Frustrating spins 1/2 on a 12-site fragment of the triangular lattice

All 12 sites have spin s = 1/2. H = Σ J Sᵢ·Sⱼ over 18 bonds:
J = 1 on 1–4, 2–6, 3–4, 4–5, 4–8, 5–6, 6–7, 6–9, 8–10, 9–10, 10–11, 10–12
J = x on 1–3, 2–7, 5–8, 5–9, 8–9, 11–12
As x rises from 0, bound the first point x* at which the ground state's total spin changes.

Bounds are rounded outwards (lower ones down, upper ones up), and the intercepts and slopes of the states' lines are rounded up. Percentages come from the printed bounds.

Write H = A + xB. For x ≤ 0, Lieb–Mattis applies to the sublattices {1,2,3,5,7,8,9,11,12} and {4,6,10}, of spins 9×1/2 = 9/2 and 3×1/2 = 3/2, so S = 3. Let E be the lowest energy with S = 3, and F that of the other 6 sectors. Certified diagonalization (<0.1 s) gives, at x = 0:
S | multiplets | energy ≥ | slope ⟨B⟩ ≤
0 | 132 | −3.816 | 0.429
1 | 297 | −3.925 | 0.957
2 | 275 | −4.174 | 1.307
3 | 154 | −4.404 | 1.417
4 | 54 | −2.288 | 1.405
5 | 11 | 0.219 | 1.501
6 | 1 | 2.999 | 1.501

Split B into solvable pieces, with S(…) summing spins:
  0.5 S(5,8,9)² ≥ 0.5×(1/2)×(3/2) = 0.375
  S₁·S₃ ≥ −(1/2)×(1/2 + 1) = −0.75; likewise S₂·S₇ and S₁₁·S₁₂
Subtract the squares' s(s+1) terms, 1.5×0.75 = 1.125. So B ≥ 0.375 − 3×0.75 − 1.125 = −3. By Weyl, F ≥ −4.174 − 3x while E's state at x = 0 gives E ≤ −4.403 + 1.417x, so x* ≥ 0.229/4.417 ≥ 0.0518.

E and F are concave, so they lie above their chords and below their states' lines ⟨A⟩ + x⟨B⟩. The spin holds while one of E's lines is under F's chords, and has changed once one of F's lines is under E's chords. A coarse scan first finds the spin changed at x = 1, so start there.
x = 1: E ≥ −3.045 with line −4.313 + 1.27x, and F ≥ −4.501 (S = 0) with line −1.499 − 2.999x.
  −4.403 + 1.417x minus F's chord is −0.229 at 0 and 1.515 at 1, so x* ≥ 1×0.229/1.744 ≥ 0.13.
  −1.499 − 2.999x minus E's chord is 2.905 at 0 and −1.453 at 1, so x* ≤ 1×2.905/4.358 ≤ 0.67.
x = 0.5: E ≥ −3.707 with line −4.39 + 1.368x, and F ≥ −3.696 (S = 0) with line −3.758 + 0.127x.
  [0, 0.5] is safe: at worst, at 0.5, −3.706 < −3.696.
  −4.39 + 1.368x minus F's chord is −0.01 at 0.5 and 1.479 at 1, so x* ≥ 0.5 + 0.5×0.01/1.489 ≥ 0.5033.
  −3.758 + 0.127x minus E's chord is 0.0125 at 0.5 and −0.586 at 1, so x* ≤ 0.5 + 0.5×0.0125/0.5985 ≤ 0.5105.
x = 0.515: E ≥ −3.6861 with line −4.3894 + 1.3657x, and F ≥ −3.6932 (S = 0) with line −3.7561 + 0.1223x.
  −4.3894 + 1.3657x minus F's chord is −0.01055 at 0.5 and 0.0071355 at 0.515, so x* ≥ 0.5 + 0.015×0.01055/0.0176855 ≥ 0.5089.
  −3.7561 + 0.1223x minus E's chord is 0.01205 at 0.5 and −0.0070155 at 0.515, so x* ≤ 0.5 + 0.015×0.01205/0.0190655 ≤ 0.5095.

So 0.5089 ≤ x* ≤ 0.5095. The width is 0.12% of the lower end, and Weyl's bound reached 10% of that end. To first order in x, S = 0 would cross at (−3.816 + 4.404)/(1.417 − 0.429) ≈ 0.595. Classical spins start to cant near 0.500. Further diagonalization finds a ground state with S = 0 at x = 0.511, 1, 1.5, 2, 3, 5 and 10.